Matching powers in a factorization for a three-term power-law potential in three dimensions

(a) A particle in three dimensions has H = −∇² + V with V = r² + 4r − 13/(2r) (ħ²/2m = 1). E₀ is its lowest energy with angular momentum ℓ = 1. Choose the factorization so as to cancel as much of V as possible. Does it give E₀ exactly?
(b) As in (a), with V = 9r²/4 + 6r − 13/(2r).
(c) As in (a), with V = 4r² + 8r − 13/(2r).

Bounds are rounded outwards (lower ones down, upper ones up). Gaps and percentages come from the rounded numbers as printed.

(a) Writing ψ = rYf(r), with Y a spherical harmonic, makes f a radial function in 5 dimensions, with ∇²f = f″ + 4f′/r and weight r⁴.

For real W(r), integrating ‖f′ + Wf‖² by parts gives H = A†A + U, with A = d/dr + W and U = V + div W − W², where div W = W′ + 4W/r (it is enough to treat f that vanish near r = 0). As A†A ≥ 0, E₀ ≥ inf U, and a number lies under U if the difference can be written with no negative term. Take W = ar + b, and cancel the coefficients in U of
  r²: 1 − a² = 0, take a = 1
  r: 4 − 2ab = 4 − 2b = 0, so b = 2

With W = r + 2,
  div W = 5 + 8/r and W² = r² + 4r + 4
  U = 1 + 3/(2r)
  r(U − 1) = 3/2 ≥ 0
so E₀ ≥ 1, though not with equality, as U isn't constant.

It pays to cancel less. For W = 5/2,
  div W = 10/r and W² = 25/4
  U = r² + 4r − 25/4 + 7/(2r)
  r(U − 31/16) = r³ + 4r² − 131r/16 + 7/2 = (r − 3/4)²(r + 7/2) + 2(r − 7/8)² ≥ 0
so E₀ ≥ 31/16 > 1.937.

Upper bound. The mean energy of any trial state is at least E₀. The state f = e^(−ar) has ⟨rⁿ⁺¹⟩/⟨rⁿ⟩ = (n + 5)/(2a), and kinetic energy a². So ⟨H⟩ = a² + 15/(2a²) + 10/a − 13a/4, which has a minimum near a = 2.70, and a = 5/2 gives E₀ ≤ 25/4 + 6/5 + 4 − 65/8 = 133/40 = 3.325.

A more flexible state does better. Take f = (1 + 4r)φ with φ = e^(−7r/2), so that f′/φ = 1/2 − 14r. Averaging over the normalized φ², ⟨rⁿ⁺¹⟩/⟨rⁿ⟩ = (n + 5)/7, so ⟨1/r⟩ = 7/4, ⟨r⟩ = 5/7, ⟨r²⟩ = 30/49, ⟨r³⟩ = 30/49 and ⟨r⁴⟩ = 240/343. Then
  norm = ⟨16r² + 8r + 1⟩ = 480/49 + 40/7 + 1 = 809/49
  kinetic = ⟨196r² − 14r + 1/4⟩ = 120 − 10 + 1/4 = 441/4
  potential = ⟨16r⁴ + 72r³ + 33r² − 100r − 52 − 13/(2r)⟩ = 3840/343 + 2160/49 + 990/49 − 500/7 − 52 − 91/8 = −162781/2744
and E₀ ≤ (441/4 − 162781/2744)/(809/49) < 3.085.

So 1.937 ≤ E₀ ≤ 3.085, a gap of 16% of the kinetic energy (7.01). Numerically (uncertified) E₀ ≈ 3.0471. On the same scale the lower bounds 1.000 and 1.937 miss it by 29% and 16%, and the upper bounds 3.325 and 3.085 by 4.0% and 0.54%.

(b) Take W = ar + b, and cancel the coefficients in U of
  r²: 9/4 − a² = 0, take a = 3/2
  r: 6 − 2ab = 6 − 3b = 0, so b = 2

With W = 3r/2 + 2,
  div W = 15/2 + 8/r and W² = 9r²/4 + 6r + 4
  U = 7/2 + 3/(2r)
  r(U − 7/2) = 3/2 ≥ 0
so E₀ ≥ 7/2 = 3.5, though not with equality, as U isn't constant.

It pays to cancel less. For W = 3r/2 + 7/4,
  div W = 15/2 + 7/r and W² = 9r²/4 + 21r/4 + 49/16
  U = 3r/4 + 71/16 + 1/(2r)
  r(U − 45/8) = 3r²/4 − 19r/16 + 1/2 = (3/4)(r − 19/24)² + 23/768 ≥ 0
so E₀ ≥ 45/8 = 5.625.

Upper bound. The state f = e^(−a²r²/2) has ⟨rⁿ⁺²⟩/⟨rⁿ⟩ = (n + 5)/(2a²) and ⟨r⟩ = 8/(3√π·a), and kinetic energy 5a²/2. So ⟨H⟩ = 5a²/2 + 45/(8a²) + 16/(√π·a) − 26a/(3√π), which has a minimum near a = 1.86, and a = 2 gives E₀ ≤ 10 + 45/32 + 8/√π − 52/(3√π) < 6.141.

A more flexible state does better. Take f = (1 + 6r)φ with φ = e^(−4r), so that f′/φ = 2 − 24r. Averaging over the normalized φ², ⟨rⁿ⁺¹⟩/⟨rⁿ⟩ = (n + 5)/8, so ⟨1/r⟩ = 2, ⟨r⟩ = 5/8, ⟨r²⟩ = 15/32, ⟨r³⟩ = 105/256 and ⟨r⁴⟩ = 105/256. Then
  norm = ⟨36r² + 12r + 1⟩ = 135/8 + 15/2 + 1 = 203/8
  kinetic = ⟨576r² − 96r + 4⟩ = 270 − 60 + 4 = 214
  potential = ⟨81r⁴ + 243r³ + 297r²/4 − 228r − 78 − 13/(2r)⟩ = 8505/256 + 25515/256 + 4455/128 − 285/2 − 78 − 13 = −8423/128
and E₀ ≤ (214 − 8423/128)/(203/8) = 18969/3248 < 5.841.

So 5.625 ≤ E₀ ≤ 5.841, a gap of 2.4% of the kinetic energy (8.83). Numerically (uncertified) E₀ ≈ 5.7747. On the same scale the lower bounds 3.500 and 5.625 miss it by 26% and 1.7%, and the upper bounds 6.141 and 5.841 by 4.1% and 0.75%.

(c) Take W = ar + b, and cancel the coefficients in U of
  r²: 4 − a² = 0, take a = 2
  r: 8 − 2ab = 8 − 4b = 0, so b = 2

With W = 2r + 2,
  div W = 10 + 8/r and W² = 4r² + 8r + 4
  U = 6 + 3/(2r)
  r(U − 6) = 3/2 ≥ 0
so E₀ ≥ 6, though not with equality, as U isn't constant.

It pays to cancel less. For W = 2r + 7/4,
  div W = 10 + 7/r and W² = 4r² + 7r + 49/16
  U = r + 111/16 + 1/(2r)
  r(U − 25/3) = r² − 67r/48 + 1/2 = (r − 67/96)² + 119/9216 ≥ 0
so E₀ ≥ 25/3 > 8.333.

Upper bound. The state f = e^(−a²r²/2) has ⟨rⁿ⁺²⟩/⟨rⁿ⟩ = (n + 5)/(2a²) and ⟨r⟩ = 8/(3√π·a), and kinetic energy 5a²/2. So ⟨H⟩ = 5a²/2 + 10/a² + 64/(3√π·a) − 26a/(3√π), which has a minimum near a = 2.03, and a = 2 gives E₀ ≤ 10 + 5/2 + 32/(3√π) − 52/(3√π) = 25/2 − 20/(3√π) < 8.739.

A more flexible state does better. Take f = (1 + 9r)φ with φ = e^(−9r/2), so that f′/φ = 9/2 − 81r/2. Averaging over the normalized φ², ⟨rⁿ⁺¹⟩/⟨rⁿ⟩ = (n + 5)/9, so ⟨1/r⟩ = 9/4, ⟨r⟩ = 5/9, ⟨r²⟩ = 10/27, ⟨r³⟩ = 70/243 and ⟨r⁴⟩ = 560/2187. Then
  norm = ⟨81r² + 18r + 1⟩ = 30 + 10 + 1 = 41
  kinetic = ⟨6561r²/4 − 729r/2 + 81/4⟩ = 1215/2 − 405/2 + 81/4 = 1701/4
  potential = ⟨324r⁴ + 720r³ + 148r² − 1037r/2 − 117 − 13/(2r)⟩ = 2240/27 + 5600/27 + 1480/27 − 5185/18 − 117 − 117/8 = −16091/216
and E₀ ≤ (1701/4 − 16091/216)/41 = 75763/8856 < 8.555.

So 8.333 ≤ E₀ ≤ 8.555, a gap of 2.1% of the kinetic energy (10.6). Numerically (uncertified) E₀ ≈ 8.4719. On the same scale the lower bounds 6.000 and 8.333 miss it by 23% and 1.3%, and the upper bounds 8.739 and 8.555 by 2.5% and 0.78%.